Frustrating spins 3/2 on a polyhedron of 4 triangles and 3 quadrilaterals

All 7 sites have spin s = 3/2. H = Σ J Sᵢ·Sⱼ over 12 bonds:
J = 1 on 1–2, 1–4, 1–7, 2–3, 2–6, 3–4, 3–5, 5–6, 6–7
J = x on 4–5, 4–7, 5–7
As x rises from 0, bound the first point x* at which the ground state's total spin changes.

Bounds are rounded outwards (lower ones down, upper ones up), and the intercepts and slopes of the states' lines are rounded up. Percentages come from the printed bounds.

Write H = A + xB. For x ≤ 0, Lieb–Mattis applies to the sublattices {1,3,6} and {2,4,5,7}, of spins 3×3/2 = 9/2 and 4×3/2 = 6, so S = 3/2. Let E be the lowest energy with S = 3/2, and F that of the other 10 sectors. Certified diagonalization (<0.1 s) gives, at x = 0:
S | multiplets | energy ≥ | slope ⟨B⟩ ≤
1/2 | 210 | −21.633 | 1.826
3/2 | 364 | −24.330 | 6.360
5/2 | 426 | −22.434 | 6.399
7/2 | 400 | −19.781 | 6.451
9/2 | 315 | −16.373 | 6.512
The 6 sectors left out have energy ≥ −12.210.

Split B into solvable pieces, with S(…) summing spins:
  0.5 S(4,5,7)² ≥ 0.5×(1/2)×(3/2) = 0.375
Subtract the squares' s(s+1) terms, 1.5×3.75 = 5.625. So B ≥ 0.375 − 5.625 = −5.25. By Weyl, F ≥ −22.434 − 5.25x while E's state at x = 0 gives E ≤ −24.329 + 6.36x, so x* ≥ 1.895/11.61 ≥ 0.163.

E and F are concave, so they lie above their chords and below their states' lines ⟨A⟩ + x⟨B⟩. The spin holds while one of E's lines is under F's chords, and has changed once one of F's lines is under E's chords. A coarse scan first finds the spin changed at x = 1, so start there.
x = 1: E ≥ −19.205 with line −17.863 − 1.34x, and F ≥ −20.356 (S = 1/2) with line −18.572 − 1.782x.
  −24.329 + 6.36x minus F's chord is −1.895 at 0 and 2.387 at 1, so x* ≥ 1×1.895/4.282 ≥ 0.44.
  −18.572 − 1.782x minus E's chord is 5.758 at 0 and −1.149 at 1, so x* ≤ 1×5.758/6.907 ≤ 0.84.
x = 0.6: E ≥ −20.639 with line −24.139 + 5.836x, and F ≥ −20.635 (S = 1/2) with line −21.497 + 1.438x.
  [0, 0.6] is safe: at worst, at 0.6, −20.637 < −20.635.
  −24.139 + 5.836x minus F's chord is −0.0024 at 0.6 and 2.053 at 1, so x* ≥ 0.6 + 0.4×0.0024/2.0554 ≥ 0.6004.
  −21.497 + 1.438x minus E's chord is 0.0048 at 0.6 and −0.854 at 1, so x* ≤ 0.6 + 0.4×0.0048/0.8588 ≤ 0.6023.

So 0.6004 ≤ x* ≤ 0.6023. The width is 0.32% of the lower end, and Weyl's bound reached 27% of that end. To first order in x, S = 1/2 would cross at (−21.633 + 24.33)/(6.36 − 1.826) ≈ 0.595. Classical spins start to cant near 0.556. Further diagonalization finds a ground state with S = 1/2 at x = 0.604, 1 and 1.5; S = 3/2 at x = 2, 3 and 5; S = 5/2 at x = 10.